A Bose mixture of 2 + 2 particles with masses 1 and 1

In the 3D continuum (ħ = 1), 2 bosons A of mass 1 and 2 bosons B of mass 1 attract through −g/r, with g = 2 for AA, 1 for BB and 1 for AB. Bound the lowest energy E at zero total momentum.

Final and intermediate bounds are rounded outwards (lower ones down, upper ones up). Gaps come from the printed bounds.

1. Sharing the kinetic energy. Give like pairs k = (pᵢ − pⱼ)/2, and unlike ones, with i in A, k = xpᵢ − ypⱼ, where x + y = 1. Each k is conjugate to its pair's separation, so if the kinetic energy is Σ ak², H is a sum of hydrogen atoms, each at least −g²/(4a). Let S and S′ be each species' sum of p², and ±Q its total momentum. Then Σ k² is (2S − Q²)/4 over AA, (2S′ − Q²)/4 over BB, and 2x²S + 2y²S′ + 2xyQ² over AB. Matching the kinetic energy fixes the three a. The best x below comes from a scan.
x = 1/2: (1/2)(2S − Q²)/4 + (1/2)(2S′ − Q²)/4 + (1/2)(S/2 + S′/2 + Q²/2) = S/2 + S′/2,
so E ≥ −(2²/(1/2) + 1²/(1/2) + 4·1²/(1/2))/4 = −4.5.
x = 0.43: 0.6302(2S − Q²)/4 + 0.3502(2S′ − Q²)/4 + (1/2)(0.3698S + 0.6498S′ + 0.4902Q²) = S/2 + S′/2,
so E ≥ −(2²/0.6302 + 1²/0.3502 + 4·1²/(1/2))/4 ≥ −4.301.

2. Local energy. For ψ > 0, E is at least the least Hψ/ψ (Barta). Take a product of e^(−cr) over pairs, with c = μg and μ the reduced mass. Every 1/r cancels, each pair leaves −c²/(2μ), and each angle leaves −w cos θ, with w the product of the corner's two c over its mass. Maximize each triangle's three angles together. With unit vectors eᵢ along the opposite sides, taken round the triangle, Σ wᵢ cos θᵢ = w₁w₂w₃(Σ 1/wᵢ² − |Σ eᵢ/wᵢ|²)/2. Drop the square, unless one 1/w outweighs the other two: then the maximum is on a line, the two larger w less the smallest. Here c = 1 for AA, 1/2 for BB and 1/2 for AB, and the pairs leave −1 − 1/4 − 4·(1/4) = −9/4.
Two triangles AAB: w = 1/2, 1/2, 1/4 give at most 1/2 + 1/2 − 1/4 = 0.75
Two triangles ABB: w = 1/4, 1/4, 1/4 give at most 3·(1/4)/2 = 0.375
So E ≥ −9/4 − 2·0.75 − 2·0.375 = −4.5.

3. Product states. Any state bounds E from above, by −V²/(4T) after the best dilation, where V is its attraction and T its kinetic energy less the centre of mass's. N particles of mass m add N(1/m − 1/4)⟨p²⟩/2 to T. Clouds from e^(−ar) and e^(−br) have ⟨1/r₁₂⟩ = ab(a² + 3ab + b²)/(a + b)³, which is 5a/8 at a = b. For e^(−ar²/2) and e^(−br²/2) it's 2√(ab/(π(a + b))). T is 3/4 of an A's ⟨p²⟩ plus 3/4 of a B's.
With A in e^(−7r) and B in e^(−6r), T = (3/4)·49 + (3/4)·36 = 255/4 and V = 2·5·7/8 + 5·6/8 + 4·7·6·(7² + 3·7·6 + 6²)/13³ ≥ 28.634. So E ≤ −28.634²/(4·(255/4)) ≤ −3.215.
With A in e^(−5r²/2) and B in e^(−2r²), T = 1.5·((3/4)·5 + (3/4)·4) = 81/8 and V = (2/√π)(2·√(5/2) + √2 + 4·√(20/9)) ≥ 11.892. So E ≤ −11.892²/(4·(81/8)) ≤ −3.491.

Result: −4.301 ≤ E ≤ −3.491. Relative to the trial state's total binding, 3.491, the gaps are 28.9% (shared kinetic energy at x = 1/2), 23.2% (shared kinetic energy at x = 0.43) and 28.9% (local energy). Alone, each species' energy is at least −N²(N − 1)mg²/16 (Hall–Post), or −1 − 1/4 in all, so mixing gains at least 2.241.

Second case. 2 bosons A of mass 1 and 2 bosons B of mass 1 attract through −g/r, with g = 1 for AA, 1 for BB and 4 for AB.

1. Sharing the kinetic energy.
x = 1/2: (1/2)(2S − Q²)/4 + (1/2)(2S′ − Q²)/4 + (1/2)(S/2 + S′/2 + Q²/2) = S/2 + S′/2,
so E ≥ −(1²/(1/2) + 1²/(1/2) + 4·4²/(1/2))/4 = −33.

2. Local energy. Here c = 1/2 for AA, 1/2 for BB and 2 for AB, and the pairs leave −1/4 − 1/4 − 4·4 = −33/2.
Two triangles AAB: w = 1, 1, 4 give at most (4·1 + 4·1 + 1/4)/2 = 4.125
Two triangles ABB: w = 4, 1, 1 give at most (4·1 + 4·1 + 1/4)/2 = 4.125
So E ≥ −33/2 − 2·4.125 − 2·4.125 = −33.

3. Product states. T is 3/4 of an A's ⟨p²⟩ plus 3/4 of a B's.
With A in e^(−r) and B in e^(−r), T = 3/4 + 3/4 = 3/2 and V = 5·1/8 + 5·1/8 + 16·5·1/8 = 11.25. So E ≤ −11.25²/(4·(3/2)) = −675/32 ≤ −21.09.
With A in e^(−r²/2) and B in e^(−r²/2), T = 1.5·(3/4 + 3/4) = 9/4 and V = (2/√π)(√(1/2) + √(1/2) + 16·√(1/2)) ≥ 14.361. So E ≤ −14.361²/(4·(9/4)) ≤ −22.91.

Result: −33 ≤ E ≤ −22.91. Relative to the trial state's total binding, 22.91, the gaps are 44.0% (shared kinetic energy at x = 1/2) and 44.0% (local energy). Alone, each species' energy is at least −N²(N − 1)mg²/16 (Hall–Post), or −1/4 − 1/4 in all, so mixing gains at least 22.41.

Third case. 2 bosons A of mass 1 and 2 bosons B of mass 1 attract through −g/r, with g = 4 for AA, 1 for BB and 2 for AB.

1. Sharing the kinetic energy.
x = 1/2: (1/2)(2S − Q²)/4 + (1/2)(2S′ − Q²)/4 + (1/2)(S/2 + S′/2 + Q²/2) = S/2 + S′/2,
so E ≥ −(4²/(1/2) + 1²/(1/2) + 4·2²/(1/2))/4 = −16.5.
x = 3/8: (23/32)(2S − Q²)/4 + (7/32)(2S′ − Q²)/4 + (1/2)(9S/32 + 25S′/32 + 15Q²/32) = S/2 + S′/2,
so E ≥ −(4²/(23/32) + 1²/(7/32) + 4·2²/(1/2))/4 = −2368/161 ≥ −14.71.

2. Local energy. Here c = 2 for AA, 1/2 for BB and 1 for AB, and the pairs leave −4 − 1/4 − 4 = −33/4.
Two triangles AAB: w = 2, 2, 1 give at most 2 + 2 − 1 = 3
Two triangles ABB: w = 1, 1/2, 1/2 give at most ((1/2)/(1/2) + (1/2)/(1/2) + (1/2)·(1/2))/2 = 1.125
So E ≥ −33/4 − 2·3 − 2·1.125 = −16.5.

3. Product states. T is 3/4 of an A's ⟨p²⟩ plus 3/4 of a B's.
With A in e^(−6r) and B in e^(−5r), T = (3/4)·36 + (3/4)·25 = 183/4 and V = 4·5·6/8 + 5·5/8 + 8·6·5·(6² + 3·6·5 + 5²)/11³ ≥ 45.352. So E ≤ −45.352²/(4·(183/4)) ≤ −11.23.
With A in e^(−7r²/2) and B in e^(−5r²/2), T = 1.5·((3/4)·7 + (3/4)·5) = 27/2 and V = (2/√π)(4·√(7/2) + √(5/2) + 8·√(35/12)) ≥ 25.644. So E ≤ −25.644²/(4·(27/2)) ≤ −12.17.

Result: −14.71 ≤ E ≤ −12.17. Relative to the trial state's total binding, 12.17, the gaps are 35.6% (shared kinetic energy at x = 1/2), 20.9% (shared kinetic energy at x = 3/8) and 35.6% (local energy). Alone, each species' energy is at least −N²(N − 1)mg²/16 (Hall–Post), or −4 − 1/4 in all, so mixing gains at least 7.92.